Exactly solvable pieces for the mixed-spin (1, 3/2) Heisenberg model on a modulated triangular lattice, J = (1, 2/3, −1, 1)

Spins 1 (A sites) and 3/2 (B sites) sit on an infinite triangular lattice with a periodic pattern of couplings. Its 2D cell has three sites (A1, A2, B), and B(−1,1) is B shifted by (−1,1) cells. Each cell's nine bonds form four symmetry classes:
class 1, J₁ = 1: A1–A2 (making dimers)
class 2, J₂ = 2/3: A1–B(−1,1), A2–B(1,0) (making three-site paths)
class 3, J₃ = −1: A1–B, A1–B(0,1), A2–B, A2–B(0,1) (making one-dimensional strands)
class 4, J₄ = 1: A1–A2(−1,0), A1–A2(−1,1) (making chains)
H = Σ J Sᵢ·Sⱼ counts each bond once, with ħ = 1. Bound the ground-state energy per site, e.

Decimal bounds are rounded outwards (lower ones down, upper ones up). Gaps and percentages come from the printed numbers.

Let cₖ be the mean of ⟨S·S⟩ over class k. The classes have 1/3, 2/3, 4/3 and 2/3 bonds per site, so e = (1/3)c₁ + (4/9)c₂ − (4/3)c₃ + (2/3)c₄. An operator inequality on a small piece, averaged over its symmetry copies, constrains c₁, c₂, c₃ and c₄ in any state. Minimizing e under such constraints gives a lower bound. A piece's sites are numbered as listed, and a sum of spins shares its letter with its quantum number.

Single bonds allow −2 ≤ c₁, c₄ ≤ 1 for spins 1 and 1 and −5/2 ≤ c₂, c₃ ≤ 3/2 for spins 1 and 3/2, so e ≥ −46/9, with the optimum c = (−2, −5/2, 3/2, −2).

Stars.
(a) On the two-arm star {B, A2(−1,0), A1(1,−1)}, K = S₂+S₃ and T = S₁+K give S₁·K = (1/2)T(T+1) − (1/2)K(K+1) − 15/8, with minimum −9/2 at (K, T) = (2, 1/2) (next −3 at (2, 3/2), then −5/2 at (1, 1/2)). Its two bonds of class 2 give 2c₂ ≥ −9/2, which the last optimum's −5 violates.
(b) On the four-arm star {A1, A2, A2(−1,0), A2(−1,1), B(−1,1)}, K = S₂+S₃+S₄+S₅ and T = S₁+K give S₁·K = (1/2)T(T+1) − (1/2)K(K+1) − 1, with minimum −11/2 at (K, T) = (9/2, 7/2) (next −9/2 at (7/2, 5/2), then −7/2 at (5/2, 3/2)). Its bonds 1–2 (class 1), 1–5 (class 2) and 1–3, 1–4 (class 4) give c₁ + c₂ + 2c₄ ≥ −11/2, which the last optimum's −17/2 violates.
By c₃ ≤ 3/2, (a) and (b), e = (4/3)(−c₃) + (1/18)(2c₂) + (1/3)(c₁ + c₂ + 2c₄) ≥ −2 − 1/4 − 11/6 = −49/12, now at c = (−5/4, −9/4, 3/2, −1).

Simplices gain nothing, as c = (−5/4, −9/4, 3/2, −1) still satisfies both inequalities kept for these pieces: c₂ + c₃ + c₄ ≥ −7/2, from equal weights on the triangle {A1, A2(−1,0), B}; and c₁ + 2c₃ ≥ −7/2, from equal weights on the triangle {A1, A2, B}.

Complete multipartite pieces gain nothing, as c = (−5/4, −9/4, 3/2, −1) still satisfies all 6 inequalities kept for these pieces, which aren't listed here.

Pieces with weighted inner bonds.
(c) On the triangle {B, A1, A2}, K = S₂+S₃ and T = S₁+K give −4S₁·K + 3S₂·S₃ = −2T(T+1) + (7/2)K(K+1) + 3/2, with minimum −9 at (K, T) = (1, 5/2) and (2, 7/2) (next −6 at (0, 3/2), then 1 at (1, 3/2)). Its bonds 2–3 (class 1) and 1–2, 1–3 (class 3), counted with their weights, give 3c₁ − 8c₃ ≥ −9, which the last optimum's −63/4 violates.
The new optimum also rests on a piece of an earlier kind.
(d) On the three-arm star {A1, A2(−1,0), A2(−1,1), B(−1,1)}, K = S₂+S₃+S₄ and T = S₁+K give S₁·K = (1/2)T(T+1) − (1/2)K(K+1) − 1, with minimum −9/2 at (K, T) = (7/2, 5/2) (next −7/2 at (5/2, 3/2), then −5/2 at (3/2, 1/2)). Its bonds 1–4 (class 2) and 1–2, 1–3 (class 4) give c₂ + 2c₄ ≥ −9/2, which the last optimum's −17/4 satisfies.
By c₃ ≤ 3/2, (a), (d) and (c), e = (4/9)(−c₃) + (1/18)(2c₂) + (1/3)(c₂ + 2c₄) + (1/9)(3c₁ − 8c₃) ≥ −2/3 − 1/4 − 3/2 − 1 = −41/12, now at c = (1, −9/4, 3/2, −9/8).

Trial states give upper bounds.
Put the whole cell up, reversing with each step along the first axis. Then 0 of 1, 2 of 2, 0 of 4 and 2 of 2 bonds are antiparallel, so c = (1, −3/2, 3/2, −1) and e ≤ −3.
On each antiparallel bond, with i up and j down, now apply exp(−2iθ SˣᵢSʸⱼ), and write s = sin θ, u = cos θ. These gates commute, and a partner of spin S shortens a site's mean spin by u^(2S). Summing 2S over a site's partners gives m = 7 (A1, A2) and 4 (B). With g = uᵐ⁻¹, a gated bond's ⟨S·S⟩ is multiplied by gᵢgⱼ + s(gᵢ + gⱼ), and any other's by u^(2S) for each partner that its ends don't share:
  c₁ = u¹⁴
  c₂ = −(3/2)u⁹ − (3/2)su³ − (3/2)su⁶
  c₃ = (3/2)u⁷
  c₄ = −u¹² − 2su⁶
At s = 0.11, c ≈ (0.91831, −1.74113, 1.43743, −1.14167) and e ≤ −3.1454.

Each row keeps the pieces above it, except in the last column. Gaps run from the exact fractions above to the −3.1454 of the gated state, relative to its magnitude.
pieces added | inequalities kept for these pieces (the strongest for each left side) | e ≥ | gap | e ≥ from these and single bonds
single bonds | 8 | −5.1112 | 62% | −5.1112
stars | 31 | −4.0834 | 30% | −4.0834
simplices | 2 | −4.0834 | 30% | −5.1112
complete multipartite pieces | 6 | −4.0834 | 30% | −5.1112
pieces with weighted inner bonds | 284 | −3.4167 | 8.6% | −3.4445
The last column also rests on:
  5c₂ + 2c₃ + 10c₄ ≥ −39/2, from weights 5 (1–2, 1–3, 1–4) and 2 (3–4) on the tailed triangle {A1, A2(−1,0), A2(−1,1), B(−1,1)}
  for pieces with weighted inner bonds, e = (1/9)c₂ + (26/45)(−c₃) + (1/9)(3c₁ − 8c₃) + (1/15)(5c₂ + 2c₃ + 10c₄) ≥ −5/18 − 13/15 − 1 − 13/10 = −31/9
Of the inequalities kept in all rows together, 316 aren't printed above, as no bound in the table needs them.

So −3.4167 ≤ e ≤ −3.1454. The gated state leaves slack 0.0626 in c₃ ≤ 3/2, 1.0177 in (a), 0.4755 in (d) and 0.2555 in (c). Multiplied by 4/9, 1/18, 1/3 and 1/9, that is 10.3%, 20.8%, 58.4% and 10.5% of the gap of 0.2713. With e ≤ −3.1454, single bonds and the lettered inequalities force c₁ ≥ −0.628; −2.250 ≤ c₂ ≤ −0.327; c₃ ≥ 0.889; c₄ ≤ −0.718.

Varying J₃ alone also uses:
  7c₂ + 4c₃ + 14c₄ ≥ −51/2, from weights 7 (1–2, 1–3, 1–4) and 2 (2–3, 2–4) on the braced square {A1, B(−1,1), A2(−1,0), A2(−1,1)}
  7c₁ + 7c₂ + 4c₃ + 14c₄ ≥ −65/2, from weights 7 (1–2, 1–3, 1–4, 1–5) and 2 (3–4, 3–5) on the 5-site piece {A1, A2, B(−1,1), A2(−1,0), A2(−1,1)}
The bound is then a broken line:
J₃ | optimal c | e ≥
−2 to −11/21 | (1, −9/4, 3/2, −9/8) | −17/12 + 2J₃
−11/21 to 0 | (−1, −9/4, 3/4, −51/56) | −163/84 + J₃